Extinction rate of a population with one-way infection

Each site of an infinite chain is empty (0) or holds a particle (1). Strings of adjacent sites change as follows:
1 → 0 at rate 1
10 → 11 at rate 0.75
Bound the gap α above the empty state: the supremum of the rates at which the mean particle number decays exponentially from every finite start.

Bounds are rounded outwards (lower ones down, upper ones up). Percentages come from the printed bounds.

Let [w] count the occurrences of a pattern w, with * for any site, and let a prime denote the expected rate of change. Empty sites can be eliminated, as in [10] = [1] − [11]. Then
[1]′ = −0.25[1] − 0.75[11]
[11]′ = 0.75[1] − 2.75[11] + 0.75[1*1] − 0.75[111]

Lower bounds. These equations need not close. It is enough to find a combination F, at least a multiple of the particle number, with F′ ≤ −γF in every finite configuration; then α ≥ γ.
- F = [1] has F′ = −0.25[1] − 0.75[11]. On the configurations 1, 11, 101, 111, 1001, 1011, 1101, 1111, −F′/F is 0.25, 0.63, 0.25, 0.75, 0.25, 0.50, 0.50, 0.81. In general −F′ − 0.25F = 0.75[11] ≥ 0, so α ≥ 0.25.
- F = 3[1] − [11] = 2[1] + [01] has F′ = −1.5[1] + 0.5[11] − 0.75[1*1] + 0.75[111]. On the configurations 1, 11, 101, 111, 1001, 1011, 1101, 1111, −F′/F is 0.50, 0.50, 0.63, 0.50, 0.50, 0.59, 0.59, 0.50. In general −F′ − 0.5F = 0.75[101] ≥ 0, so α ≥ 0.5.

Upper bounds. Ending the process once its particles span more than 3 sites only speeds the decay. The shapes 1, 11, 101, 111 then have the generator G = [[−1.75,0.75,0,0], [2,−2.75,0,0.75], [2,0,−3.5,0.75], [0,2,1,−3.75]]. The vector f = (24, 34, 25, 30) has −Gf = (16.5, 23, 17, 19.5) ≤ 0.688f, so α ≤ 0.688. Widths 2, 4, 6, 9, 12 with f optimized give 0.928, 0.587, 0.529, 0.5147, 0.51346 (the last in 4 s).

An F with F′ ≥ −γF likewise gives α ≤ γ. Linear programs over the patterns up to each length, verified in integers, give:
length | α ≥ | α ≤ | seconds
1 | 0.250 | 1.00 | 0.2
2 | 0.500 | 0.644 | 0.2
3 | 0.5113 | 0.564 | 0.2
4 | 0.51299 | 0.535 | 0.2
5 | 0.51327 | 0.5223 | 0.2
6 | 0.51332 | 0.5173 | 0.4
8 | 0.51333 | 0.51409 | 5

So 0.51333 ≤ α ≤ 0.51346, a width of 0.025% of the upper bound. Counts of single sites reach 49% of the upper bound.